Proving the ground-state spin of 6-vinylfulvene as a hopping varies

The molecule is C₈H₈, with the SMILES C=CC=C1C=CC=C1. Its eight carbons, numbered in that order, have one π orbital each, and the eight bonds are 1–2–…–8 and 4–8. The Hamiltonian is H = −t Σ hᵢⱼ + U Σ nᵢ↑nᵢ↓, where hᵢⱼ = Σσ (c†ᵢσ cⱼσ + h.c.) hops along a bond. Here t = 1 and U = 4, so energies are in units of t.

Let H(λ) be this Hamiltonian with the hopping on 5–6 multiplied by λ. E(S) is the finite model's lowest energy with eight electrons and total spin S. Which spin is lowest at each point of 0.4 ≤ λ ≤ 1?

Lower bounds are rounded down, intervals where the spin is proved are rounded inwards, and those that contain a crossing outwards. Percentages come from the printed intervals.

Values on a grid prove nothing in between, but each E is a minimum of functions linear in λ, and so is concave. It therefore lies above the chord through any two lower bounds, between their points, and below the straight line ⟨H(λ)⟩ of any one trial state, whose slope is that state's hopping energy on the scaled bonds per unit λ. The lower bounds below come from verified Cholesky factorizations (the numbers of multiplets are 1764 for S = 0 and 2352 for S = 1; 13 s in all), and the lines from the lowest state at each point, rounded upwards.

λ | E(0) ≥ | line above E(0) | E(1) ≥ | line above E(1) | other spins ≥
0.4 | −3.9148 | −3.7436 − 0.4276λ | −4.0324 | −3.9852 − 0.1178λ | −3.0382
0.6 | −4.0401 | −3.5494 − 0.8175λ | −4.0637 | −3.9438 − 0.1996λ | −3.0507
0.64 | −4.0741 | −3.5083 − 0.8839λ | −4.0721 | −3.9313 − 0.2199λ | −3.0544
1 | −4.4737 | −3.1846 − 1.2889λ | −4.1999 | −3.6382 − 0.5615λ | −3.1526

The lines above E(0) from λ = 0.64 and 1 meet at λ ≈ 0.79926, at a height of −4.2148. The nearest rival chord, under E(1), is at −4.1286 there and clears both ends too, so S = 0 on that whole interval. Between λ = 0.6 and 0.64, the chord under E(0) minus the line −3.9438 − 0.1996λ above E(1) goes from 0.02346 to −0.002556, which gives S = 1 from 0.6 up to 0.636. The points were chosen one at a time, each near the middle of a long stretch that was still open. Using every interval's chords and the lines from its two ends, they decide this much:

point added | proved | share of the range left open
0.4 and 1 | S = 1 on (0.4, 0.544); S = 0 on (0.73, 1) | 31%
0.6 | S = 1 on (0.4, 0.626); S = 0 on (0.65, 1) | 4.0%
0.64 | S = 1 on (0.4, 0.6367); S = 0 on (0.6372, 1) | 0.083%

The triplet and the singlet cross somewhere in 0.6367 ≤ λ ≤ 0.6372. At λ = 0.64 their lines' slopes are −0.2199 and −0.8839, so raising λ favours the singlet.